Sums of squares for a spin-½ chain of period two with YYZ and XX terms

Each cell n ∈ ℤ has two spins ½, with Pauli matrices (Xₙ, Yₙ, Zₙ) and (X′ₙ, Y′ₙ, Z′ₙ), and

H = Σₙ [−Y′ₙYₙ₊₁Z′ₙ₊₁ + 1.5 X′ₙXₙ₊₁ + 0.5 XₙX′ₙ].

Bound the ground-state energy per cell, e, by writing H as a constant plus squares.

Bounds are rounded outwards (lower ones down, upper ones up), but values after ≈ are rounded to the nearest. Gaps come from the printed numbers.

Term by term, e ≥ −3. Anticommuting terms do better: (−Y′₁Y₂Z′₂ + 1.5X′₂X₃)² = 3.25, which leaves 0.5X₁X′₁, so e ≥ −0.5 − √3.25 ≥ −2.303.

A square A†A has a nonnegative mean, and a Pauli string's lies in [−1, 1]. Write ≃ for equality once summed over translates.
A = 9 + 8X′₂X₃ − 4Y′₁Y₂Z′₂ has A†A = 161 + 144X′₂X₃ − 72Y′₁Y₂Z′₂ ≃ 161 + 144X′₁X₂ − 72Y′₁Y₂Z′₂.
B = 9 + 8X₁X′₁ − 4Y′₁Y₂Z′₂ has B†B = 161 + 144X₁X′₁ − 72Y′₁Y₂Z′₂.
The summand of H is then ≃ (1/96) A†A + (1/288) B†B − 161/72, so e ≥ −161/72 ≈ −2.2361.

Matrix-product states of bond dimension χ give e ≤ −2.21562 (χ = 2) and −2.215774 (χ = 4 to 32). From its unrounded means, the best has ⟨A†A⟩ = 1.464 and ⟨B†B⟩ = 1.46. With their weights these contribute 0.0153 + 0.0051 = 0.0204, which up to rounding is its excess over −161/72. The best product state found has −2.000000, which puts the correlation energy at about 0.215774. Gaps to −2.215774 below are fractions of that.

A semidefinite program finds the best squares built from all strings, of limited length, in a window of sites (ordered 1, 1′, 2, …), with leftover terms of H bounded by their size:

most factors | most sites spanned | window | strings | e ≥ | gap | time
1 | 1 | 4 | 13 | −3 | 363% | 0.02 s
1 | 1 | 12 | 37 | −3 | 363% | 0.02 s
2 | 2 | 4 | 40 | −2.619 | 187% | 0.04 s
2 | 2 | 10 | 112 | −2.2361 | 9.4% | 0.05 s
2 | 3 | 6 | 100 | −2.2361 | 9.4% | 0.06 s
3 | 3 | 4 | 112 | −2.619 | 187% | 0.05 s
3 | 3 | 6 | 208 | −2.21649 | 0.33% | 0.1 s
2 | 3 | 10 | 184 | −2.2361 | 9.4% | 0.07 s
3 | 3 | 8 | 304 | −2.21589 | 0.054% | 0.2 s
3 | 3 | 12 | 496 | −2.215859 | 0.039% | 0.2 s
3 | 4 | 6 | 397 | −2.21622 | 0.21% | 0.2 s
4 | 4 | 6 | 640 | −2.21622 | 0.21% | 0.3 s
4 | 4 | 8 | 1024 | −2.215819 | 0.021% | 1 s

So −2.215819 ≤ e ≤ −2.215774. The lower bound comes from the row (4, 4, 8), by a separate certificate that is not printed.

uncertified mean | best row's optimum | trial state
Y′ₙYₙ₊₁Z′ₙ₊₁ | 0.381 | 0.380
X′ₙXₙ₊₁ | −0.918 | −0.918
XₙX′ₙ | −0.918 | −0.918